At which order in the interaction does each density-matrix bound fail? The H₆²⁺ zigzag at 1.3 Å, (4e, 6o)

The 6 protons lie in order along a strip of equilateral triangles with the side 1.3 Å. H is the Coulomb Hamiltonian of 4 electrons in the 6 active orbitals of a ¹Ag CASSCF/6-31G solution. The orbitals listed are the canonical Hartree–Fock orbitals of this H. This finite model is defined by its integrals in double precision, and its lower bounds say nothing about the continuum.

Orbitals (C2h labels; main atomic weights):
1 (ag): σ; H3/H4 1s 56%, H2/H5 1s 30%
2 (bu): σ; H1/H6 1s 45%, H2/H5 1s 38%
3 (bu): σ*; H2/H5 1s 50%, H3/H4 1s 43%
4 (ag): σ*; H1/H6 1s 79%, H3/H4 1s 21%
5 (ag): σ*; H2/H5 1s 69%, H3/H4 1s 23%
6 (bu): σ*; H1/H6 1s 49%, H3/H4 1s 39%

The determinant Φ with occupations |220000⟩ lies at −2.0789 hartree. E is H's lowest singlet eigenvalue, in millihartree (mEh) from there, and −E will be called the correlation energy. Now let F be Φ's Fock operator and H(λ) = F + λ(H − F), with integrals again in double precision. E(λ) is its lowest singlet eigenvalue minus ⟨Φ|H(λ)|Φ⟩. How do the lower bounds on E(λ)/λ² depend on λ?

Energy bounds are rounded outwards (lower ones down, upper ones up). The gaps and percentages that follow come from the printed numbers, and are rounded up where marked ≤.

⟨H⟩ is linear in the one- and two-electron density matrices (the moments), so its minimum under conditions that every state obeys is a lower bound, here certified in interval arithmetic. The minimizing moments are called the optimum. With annihilators a, occupations n = a†a and their total N, ⟨B†B⟩ ≥ 0 for any linear combination B of monomials aa (D), a†a† (Q) or a†a (G). For aaa (T1) or a†aa (T2), the three-electron terms cancel in ⟨B†B + BB†⟩ ≥ 0. The moments are spin-invariant, and obey the sum rules ⟨X(N − 4)⟩ = ⟨XS_z⟩ = 0 for X = 1 or a†a.

The orbital energies are −1350, −1083, −549, −502, −316, −171 mEh. As λ → 0, E/λ² tends to the MP2 energy. In it, moving electrons i,j → a,b gives −c(x² + y² − xy)/Δ, with the repulsion integrals x = (i,a|j,b) and y = (i,b|j,a), the rise Δ in orbital energies, and c = 1, 2 or 4 orderings of the indices. The largest terms are:
1,2 → 3,5: (1,3|2,5) = −86 and (1,5|2,3) = −57, so −4×(86² + 57² − 86×57)/1568 = −14.7
2,2 → 4,4: (2,4|2,4) = 103, so −103²/1162 = −9.1
1,1 → 3,3: (1,3|1,3) = 110, so −110²/1602 = −7.6
1,2 → 4,6: (1,4|2,6) = 58 and (1,6|2,4) = 33, so −4×(58² + 33² − 58×33)/1760 = −5.8
2,2 → 5,5: (2,5|2,5) = 86, so −86²/1534 = −4.8
2,2 → 6,6: (2,6|2,6) = 76, so −76²/1824 = −3.2
2,2 → 3,3: (2,3|2,3) = 53, so −53²/1068 = −2.6
From unrounded integrals, all terms add up to −55.13 (uncertified).

Bounds on E/λ², from above by the numerically exact full-CI state Ψ, with each gap as a share of that correlation energy. Pauli caps each spin orbital at one electron, and – was not solved. At λ = 2, the lowest state is no longer one that resembles Φ.
λ | weight of Φ | upper | D+Pauli | DQ | DG | DQG | DQG+T1 | DQG+T1+T2
1/32 | 0.99996 | −55.705 | −12730 (22753%) | −116.9 (110%) | −58.49 (5.0%) | −58.02 (4.2%) | −57.220 (2.7%) | –
1/16 | 0.99985 | −56.293 | −6424 (11312%) | −117.5 (109%) | −59.12 (5.0%) | −58.62 (4.1%) | −57.804 (2.7%) | –
1/8 | 0.9994 | −57.5055 | −3269 (5585%) | −118.8 (107%) | −60.45 (5.1%) | −59.86 (4.1%) | −59.019 (2.6%) | −57.5056 (≤ 0.00018%)
1/4 | 0.9973 | −60.0916 | −1689 (2711%) | −121.5 (102%) | −63.29 (5.3%) | −62.55 (4.1%) | −61.645 (2.6%) | −60.0923 (0.0012%)
1/2 | 0.9869 | −66.0048 | −895 (1256%) | −127.8 (94%) | −69.87 (5.9%) | −68.95 (4.5%) | −67.822 (2.8%) | −66.0124 (0.012%)
1 | 0.920 | −81.7183 | −496 (507%) | −146.9 (80%) | −87.96 (7.6%) | −87.06 (6.5%) | −84.96 (4.0%) | −81.8269 (0.13%)
2 | 0.003 | −146.57 | −354 (142%) | −325.8 (122%) | −166.35 (13%) | −166.23 (13%) | −158.88 (8.4%) | −153.74 (4.9%)
−1/2 | 0.9933 | −47.3274 | −666 (1307%) | −108.2 (129%) | −50.08 (5.8%) | −49.98 (5.6%) | −49.254 (4.1%) | −47.3301 (0.0057%)
−1 | 0.980 | −41.5042 | −398 (859%) | −103.1 (148%) | −44.60 (7.5%) | −44.54 (7.3%) | −43.90 (5.8%) | −41.5215 (0.042%)
seconds at λ = 1 | – | – | 0.06 | 0.09 | 0.1 | 0.2 | 0.3 | 1.1

If a gap in E goes as λᵖ, then doubling λ multiplies the gap in E/λ² by 2ᵖ⁻².
conditions | λ | p
D+Pauli | 1/32 to 1/16 | 2 + log₂(6367.707/12674.295) = 1.0
DQ | 1/32 to 1/16 | 2 + log₂(61.207/61.195) = 2.0
DG | 1/32 to 1/16 | 2 + log₂(2.827/2.785) = 2.0
DQG | 1/32 to 1/16 | 2 + log₂(2.327/2.315) = 2.0
DQG+T1 | 1/32 to 1/16 | 2 + log₂(1.511/1.515) = 2.0
DQG+T1+T2 | 1/2 to 1 | 2 + log₂(0.1086/0.0076) = 5.8
To judge by these couplings: D+Pauli fails already at first order; DQ, DG, DQG and DQG+T1 get the second-order (MP2) term wrong; DQG+T1+T2 has an error that falls much faster than λ².

An eigenvalue is the least value of a condition's mean square over B with coefficients of norm 1. These are uncertified, like the moments below (– if above −10⁻⁵).
λ | 1/8 | 1/4 | 1/2 | 1 | 2 | −1/2 | −1
G at the DQ optimum | −0.0025 | −0.011 | −0.048 | −0.26 | −0.85 | −0.030 | −0.093
T1 at the DQG optimum | −0.00004 | −0.00019 | −0.00095 | −0.0070 | −0.085 | −0.00049 | −0.0019
T2 at the DQG optimum | −0.00006 | −0.00027 | −0.0014 | −0.011 | −0.097 | −0.00077 | −0.0031

At λ = 1/4, the DQ optimum violates G, for example on orbitals 1, 2 [σ]. Take B₁ = a†₂↑a₁↓ and B₂ = a†₁↑a₂↓.
rounded mean of | Ψ | DQ
B₁†B₁ = n₁↓(1−n₂↑) = n₁↓ − n₁↓n₂↑ | 0.0012 | 0.0009
B₂†B₂ = (1−n₁↑)n₂↓ = n₂↓ − n₁↑n₂↓ | 0.0006 | −0.0004
B₁†B₂ = a†₁↓a₂↑a†₁↑a₂↓ = −a†₁↑a†₁↓a₂↓a₂↑ | −0.0007 | −0.0019
The last column's −0.0004 for B₂ is already impossible, and the cross term makes it worse. For B = B₁ + B₂, ⟨B†B⟩ = 0.0009 − 0.0004 − 2×0.0019 = −0.0033, against 0.0004 in Ψ.

At λ = 1/4, the DQG optimum violates T2, for example on orbitals 1, 2 [σ] and 4, 6 [σ*]. Take B₁ = a†₄↓a₆↑a₂↑ and B₂ = a†₄↓a₄↑a₁↑ (braces are anticommutators).
rounded mean of | Ψ | DQG
{B₁†, B₁} = n₂↑(1−n₄↓)n₆↑ + (1−n₂↑)n₄↓(1−n₆↑) = n₄↓ − n₂↑n₄↓ + n₂↑n₆↑ − n₄↓n₆↑ | 0.000660 | 0.000703
{B₂†, B₂} = n₁↑n₄↑(1−n₄↓) + (1−n₁↑)(1−n₄↑)n₄↓ | 0.000063 | −0.000005
{B₁†, B₂} = [(1−n₄↓) + n₄↓]a†₂↑a†₆↑a₄↑a₁↑ = a†₂↑a†₆↑a₄↑a₁↑ | −0.000168 | −0.000162
The last column's −0.000005 for B₂ is already impossible, and the cross term makes it worse. For B = B₁ + 3B₂, ⟨B†B + BB†⟩ = 0.000703 − 9×0.000005 − 6×0.000162 = −0.000314, against 0.000219 in Ψ.

At λ = 2, the DQ optimum violates G, for example on orbitals 1, 2 [σ] and 3, 5 [σ*]. Take B₁ = a†₃↓a₅↓ and B₂ = a†₁↑a₂↑.
rounded mean of | Ψ | DQ
B₁†B₁ = (1−n₃↓)n₅↓ = n₅↓ − n₃↓n₅↓ | 0.163 | 0.140
B₂†B₂ = (1−n₁↑)n₂↑ = n₂↑ − n₁↑n₂↑ | 0.176 | 0.138
B₁†B₂ = a†₅↓a₃↓a†₁↑a₂↑ = a†₁↑a†₅↓a₃↓a₂↑ | 0.008 | 0.352
In the last column the cross term's size exceeds the Cauchy–Schwarz limit √(0.140×0.138) = 0.139. For B = B₁ − B₂, ⟨B†B⟩ = 0.140 + 0.138 − 2×0.352 = −0.426, against 0.323 in Ψ.

At λ = 2, the DQG optimum violates T1, for example on orbitals 1, 2 [σ] and 3, 4, 5 [σ*]. Take B₁ = a₅↑a₂↓a₂↑, B₂ = a₅↑a₄↓a₄↑, B₃ = a₅↑a₁↓a₁↑ and B₄ = a₅↑a₃↓a₃↑.
rounded mean of | Ψ | DQG
{B₁†, B₁} = n₂↑n₂↓n₅↑ + (1−n₂↑)(1−n₂↓)(1−n₅↑) = 1 − n₂↑ − n₂↓ − n₅↑ + n₂↑n₂↓ + n₂↑n₅↑ + n₂↓n₅↑ | 0.641 | 0.634
{B₂†, B₂} = n₄↑n₄↓n₅↑ + (1−n₄↑)(1−n₄↓)(1−n₅↑) | 0.676 | 0.441
{B₃†, B₃} = n₁↑n₁↓n₅↑ + (1−n₁↑)(1−n₁↓)(1−n₅↑) | 0.180 | 0.216
{B₄†, B₄} = n₃↑n₃↓n₅↑ + (1−n₃↑)(1−n₃↓)(1−n₅↑) | 0.069 | 0.116
{B₁†, B₂} = [n₅↑ + (1−n₅↑)]a†₂↑a†₂↓a₄↓a₄↑ = a†₂↑a†₂↓a₄↓a₄↑ | 0.029 | 0.048
{B₁†, B₃} = [n₅↑ + (1−n₅↑)]a†₂↑a†₂↓a₁↓a₁↑ = a†₂↑a†₂↓a₁↓a₁↑ | −0.261 | −0.212
{B₁†, B₄} = [n₅↑ + (1−n₅↑)]a†₂↑a†₂↓a₃↓a₃↑ = a†₂↑a†₂↓a₃↓a₃↑ | −0.075 | −0.018
{B₂†, B₃} = [n₅↑ + (1−n₅↑)]a†₄↑a†₄↓a₁↓a₁↑ = a†₄↑a†₄↓a₁↓a₁↑ | −0.066 | −0.125
{B₂†, B₄} = [n₅↑ + (1−n₅↑)]a†₄↑a†₄↓a₃↓a₃↑ = a†₄↑a†₄↓a₃↓a₃↑ | −0.123 | −0.061
{B₃†, B₄} = [n₅↑ + (1−n₅↑)]a†₁↑a†₁↓a₃↓a₃↑ = a†₁↑a†₁↓a₃↓a₃↑ | 0.052 | −0.121
For B = B₁ + B₂ + 3B₃ + 3B₄, the last column gives ⟨B†B + BB†⟩ = 0.634 + 0.441 + 9×0.216 + 9×0.116 + 2×0.048 − 6×0.212 − 6×0.018 − 6×0.125 − 6×0.061 − 18×0.121 = −0.515, against 1.402 in Ψ.

The DQ gap is 10 times the DG gap with repulsion (λ = 1), and 20 times it with attraction (λ = −1).